A two-dimensional donor with Rashba and Dresselhaus couplings, in an in-plane Zeeman field

In effective atomic units, H = ½p² + 1.25σ_xp_y − 0.75σ_yp_x − ½σ_x − 1/r, with Pauli matrices σ. The Rashba and Dresselhaus constants are 1 and 0.25, with x along [110]. Enclose E, the lowest level with even parity under x → −x combined with σ_x, in the 2D continuum.

Bounds are rounded outwards (lower ones down, upper ones up). Gaps and percentages come from the printed numbers.

Without the attraction, H₀ has the lowest band ½p² − √((1.25p_y − 0.5)² + (0.75p_x)²). At its minimum the spin lies along the field, and the energy is E₀ = −1.25²/2 − 0.5 = −41/32. Below, a label (m, spin) stands for its normalized projection on the mirror sector, so that m = 0 with ↑ has the spinor (|↑⟩ + |↓⟩)/√2.

Absorbing the coupling into a matrix gauge field costs at most (0.5625 + 1.5625)/2, so the diamagnetic inequality gives E ≥ −2 − 1.0625 − 0.5 = −3.5625. Giving 0.305p² to the attraction puts its lowest level in this sector, n = 1/2, at −2/0.61. Then the band of H₀ − 0.305p² starts at −1.25²/0.78 − 0.5 = −781/312. Together, E ≥ −5.782. From above, the trial function e^(−λr) with n, m, spin = 1/2, 0, ↑ has ⟨H⟩ = 0.5λ² − 2λ − 0.5, and λ = 2 gives E ≤ −2.5.

To prove E ≥ ε, show that H − ε has no negative eigenvalue. For a share t of the kinetic energy, write H − ε = [t(p² + λ²)/2 − 1/r] + W. The bracket is diagonal in the Sturmians, which are Coulomb functions with the common exponent λ and ⟨1/r⟩ = 1. Its entries are tλn − 1, with n = radial nodes + |m| + ½, so only the first few are negative. If W ≥ 0, then W ≥ WP(PWP)⁻¹PW for any projector P (Aronszajn), and with P on a few Sturmians that leaves a finite matrix. For one function φ, with w = ⟨s, Wφ⟩ on each Sturmian s, the determinant changes sign, so that one negative eigenvalue is lifted, if ⟨φ, Wφ⟩ + Σw²/(tλn − 1) < 0. Sturmians left out of a table have w = 0.

Take t = 0.53, λ = 2.5 and ε = −3.83. Then the band of H₀ − 0.265p² starts at −1.25²/0.94 − 0.5 = −813/376. That is at least ε + tλ²/2 = −2.17375, so W ≥ 0. For the single Sturmian φ with n, m, spin = 1/2, 0, ↑,
  Wφ = [0.5875/r + 0.705 + 1.25σ_xp_y − 0.75σ_yp_x − ½σ_x]φ.
The table has each operator's element between s and φ at λ = 1. By scaling, w is their sum with the weights 0.705/2.5 = 0.282, 1.25, −0.75 and −0.5/2.5 = −0.2, plus 0.5875 for s = φ.
s (n, m, spin) | overlap | σ_xp_y | σ_yp_x | σ_x | w | tλn − 1 | w²/(tλn − 1)
1/2, 0, ↑ | 1/2 | 0 | 0 | 1/2 | 0.62850 | −0.3375 | −1.1704
3/2, 0, ↑ | −1/2 | 0 | 0 | −1/2 | −0.041000 | 0.9875 | 0.00170
3/2, 1, ↑ | 0 | √2/4 | √2/4 | 0 | 0.17678 | 0.9875 | 0.031647
3/2, 1, ↓ | 0 | √2/4 | −√2/4 | 0 | 0.70711 | 0.9875 | 0.50633
The last column and ⟨φ, Wφ⟩ = 0.62850 add up to −0.0022 < 0. That lifts the bracket's only negative entry, so E ≥ −3.83.

A mixture φ = Σ c·s does better, at t = 0.47, λ = 2.5 and ε = −3.49. Then the band of H₀ − 0.235p² starts at −1.25²/1.06 − 0.5 = −837/424. That covers ε + tλ²/2 = −2.02125. With ⟨X⟩ for ⟨s, Xφ⟩ at λ = 2.5,
  w = ⟨s, Wφ⟩ = 1.325·n·c + 0.365⟨1⟩ + 1.25⟨σ_xp_y⟩ − 0.75⟨σ_yp_x⟩ − 0.5⟨σ_x⟩.
s (n, m, spin) | c | ⟨1⟩ | ⟨σ_xp_y⟩ | ⟨σ_yp_x⟩ | ⟨σ_x⟩ | w | tλn − 1 | w²/(tλn − 1)
1/2, 0, ↑ | 15 | 3.000 | −1.414 | 0.7071 | 3.000 | 7.235 | −0.4125 | −126.9
3/2, 0, ↑ | 0 | −3.000 | 0 | 0 | −3.000 | 0.4050 | 0.7625 | 0.22
3/2, 1, ↑ | −1 | −0.6000 | 5.303 | 5.303 | −1.800 | 1.345 | 0.7625 | 2.372
3/2, 1, ↓ | −3 | −1.800 | 5.303 | −5.303 | −0.6000 | 4.287 | 0.7625 | 24.10
5/2, 0, ↑ | 0 | 0 | 1.414 | −0.7071 | 0 | 2.298 | 1.9375 | 2.726
5/2, 1, ↑ | 0 | 0.3464 | 0 | 0 | 1.039 | −0.3931 | 1.9375 | 0.080
5/2, 1, ↓ | 0 | 1.0392 | 0 | 0 | 0.34641 | 0.2061 | 1.9375 | 0.022
5/2, 2, ↑ | 0 | 0 | −2.598 | −2.598 | 0 | −1.299 | 1.9375 | 0.87
5/2, 2, ↓ | 0 | 0 | −0.8660 | 0.8660 | 0 | −1.732 | 1.9375 | 1.548
Here Σ cw = 94.32 and the last column sums to −94.96. Their total is negative, so E ≥ −3.49.

Now P takes all Sturmians with n ≤ N. The upper bound is Rayleigh–Ritz's in the same shells, with its own λ, and both are checked in interval arithmetic.
N | functions | λ | t | lower | upper | gap/binding | seconds, given λ
1/2 | 1 | 2.6 | 0.51 | −3.83 | −2.50 | 0.62 | 0.009
3/2 | 4 | 2.5 | 0.47 | −3.467 | −3.355 | 0.052 | 0.009
5/2 | 9 | 2.5 | 0.468 | −3.4325 | −3.4209 | 0.0054 | 0.01
9/2 | 25 | 2.5 | 0.467 | −3.429118 | −3.429031 | 4.1e-5 | 0.01
13/2 | 49 | 2.5 | 0.46 | −3.42909483 | −3.42909421 | 2.9e-7 | 0.01
The binding energy obeys 2.14784421 ≤ E₀ − E ≤ 2.14784483, and relative gaps use its lower end. The earlier lower bounds fall short of the best upper one by 6.2% (diamagnetic inequality), 110% (shared kinetic energy), 19% (one-function projection) and 2.8% (mixture).

Perturbation theory from −2 adds −0.5 at first order, and −1.0625 (|m| = 1) at second order. Its total, −3.563, is below the best lower bound by 6.2% of the binding energy.

Keeping only the lowest angular momenta, at N = 9/2 and the same λ, with t searched afresh:
max abs(m) | its weight in ψ at N = 13/2 (uncertified) | lower | upper
0 | 0.7894 | −3.82 | −2.49
1 | 0.1996 | −3.448 | −3.390
2 | 0.0101 | −3.4306 | −3.4256
3 | 8.1e-4 | −3.429172 | −3.42887

The best Ritz function's moments (uncertified), with the first trial's in brackets, are ⟨1/r⟩ ≈ 4.14 (4.00), ⟨r⟩ ≈ 0.477 (0.500), ⟨σ_xp_y⟩ ≈ −1.17 (0), ⟨σ_yp_x⟩ ≈ 0.412 (0) and ⟨σ_x⟩ ≈ 0.947 (1.00).

Varying the Zeeman field:
Zeeman field | E₀ | binding at least | at most
0 | −0.78125 | 2.1817 | 2.1819
0.25 | −33/32 | 2.1626 | 2.1628
0.5 | −41/32 | 2.1478 | 2.1479
1 | −57/32 | 2.1257 | 2.1259
2 | −89/32 | 2.0980 | 2.0982

The sector's lowest level of H + gσ_x is concave in g, and its slope is the mean ⟨σ_x⟩. So the chords between lower bounds at ±g and E ≤ −3.42909421 enclose that mean.
g | lower at g | lower at −g | mean ≥ | ≤
0.1 | −3.33465556 | −3.52398422 | 0.9443 | 0.9490
0.01 | −3.41962961 | −3.43856455 | 0.94646 | 0.94704
0.002 | −3.42720143 | −3.43098842 | 0.94639 | 0.94711